CH₃ torsion in 3-methylthiophene: the A–E splitting

The CH₃ group of 3-methylthiophene (SMILES Cc1ccsc1) turns about its C–C bond. In cm⁻¹, on 2π-periodic functions,

H = −5.53 d²/dφ² + V, V = 196(1 − cos 3φ)/2 − 9(1 − cos 6φ)/2.

V was fitted to MP2/def2-TZVP energies along a relaxed scan, and F = 5.53 comes from the reduced moment of inertia; the rounded numbers define H.

H mixes the waves exp(imφ) only within a class of m modulo 3. Let E_A and E_E be the lowest levels for m ≡ 0 and m ≡ 1, and bound δ = E_E − E_A. All claims are about this model, not about experiment.

Bounds, including derived ones, are rounded outwards (lower ones down, upper ones up). Widths, ratios and the difference of two Ritz values come from the printed numbers.

With c = cos 3φ, V = 89 − 98c + 9c² ≥ 0. The positive function exp(bc) has local energy Hψ/ψ = V + 49.77(bc − b²(1 − c²)). At b = 0.8 that is 57.1472 − 58.184c + 40.8528c², least at c = 0.712, so by Barta's inequality both levels are at least 36.43.

In plane waves the diagonal is 5.53m² + 93.5, and m is coupled to m ± 3 by −49 and to m ± 6 by 2.25. For E_E keep the 3 waves m = −2, 1, 4, whose diagonal entries are 115.62, 99.03, 181.98. The lowest eigenvector of this block is about (0.554, 0.785, 0.276), and gives E_E ≤ 47.25.

Since V ≥ 0 and E_E ≤ 47.3, on the omitted waves H − E_E is at least the diagonal matrix 5.53m² − 47.3, which is 90.95 at m = −5, 223.67 at m = 7, 306.62 at m = −8 and 505.7 at m = 10, and larger beyond. Eliminating them (a Schur complement) therefore takes at most Σₘ H_am H_mb/(5.53m² − 47.3) from the block, as a matrix in a and b. The corners lose 49²/90.95 + 2.25²/306.62 = 26.416 at m = −2 and 49²/223.67 + 2.25²/505.7 = 10.745 at m = 4; the off-diagonal entries beside them lose −1.21 and −0.493, and the diagonal loses 0.0783 at m = 1. With 38.08 subtracted from its diagonal, the lowered block has the positive pivots 51.12, 16.20, 0.16. So E_E ≥ 38.08.

Keeping more waves of least |m| in each class gives:

waves | E_A | E_E | δ | width/final δ | time
1 | ≤ 93.5 | ≤ 99.1 | no bound | – | 2 ms
3 | [40.98, 45.50] | [38.08, 47.25] | [−8, 7] | 66 | 9 ms
5 | [42.768, 42.807] | [42.97, 43.09] | [0.16, 0.33] | 0.75 | 20 ms
7 | [42.775905, 42.775934] | [43.00174, 43.00200] | [0.22580, 0.22610] | 0.0013 | 30 ms
9 | [42.7759091, 42.7759092] | [43.0017806, 43.0017807] | [0.2258714, 0.2258716] | 8.9×10⁻⁷ | 50 ms

With 1 wave the omitted floor, 49.77 at |m| = 3, is not above the rounded upper bound 93.5, so E_A has no Schur bound. Barta's bound misses E_A by 6.3, or 28 times δ, and the Schur bound overtakes it with 3 waves. The two levels' brackets separate with 5 waves. The difference of two Ritz values is no bound: with 3 waves it is 1.8. For 3-methylthiophene the splitting is 6.7714 to 6.7715 GHz, 0.0408 of the free rotor's value 5.53 cm⁻¹.

Changing one thing at a time:

change | waves | E_A | δ | lower end/0.2258714
CD₃ (F = 2.88) | 11 | [31.409, 31.410] | [0.01012, 0.01013] | 0.0448
CT₃ (F = 2.01) | 13 | [26.380, 26.381] | [0.001142, 0.001143] | 0.00506
cos 6φ term dropped | 9 | [45.883, 45.884] | [0.208539, 0.208545] | 0.923
coefficient 196 lowered to 170 | 9 | [39.147, 39.148] | [0.3447, 0.3448] | 1.53
coefficient 196 raised to 230 | 9 | [47.123, 47.124] | [0.1334, 0.1335] | 0.591

Without the term in cos 6φ H is Mathieu's operator with q = 196/49.77 ≈ 3.93812. The deep-well formula 298.62·√(2/π)·q^(3/4)·exp(−4√q) gives 0.2378, which is 1.14 times the certified 0.208539.

Gaps and ratios use the printed bounds unless stated. Intermediate decimals and uncertified values are each rounded from full precision. The final splitting is the row with 9 waves.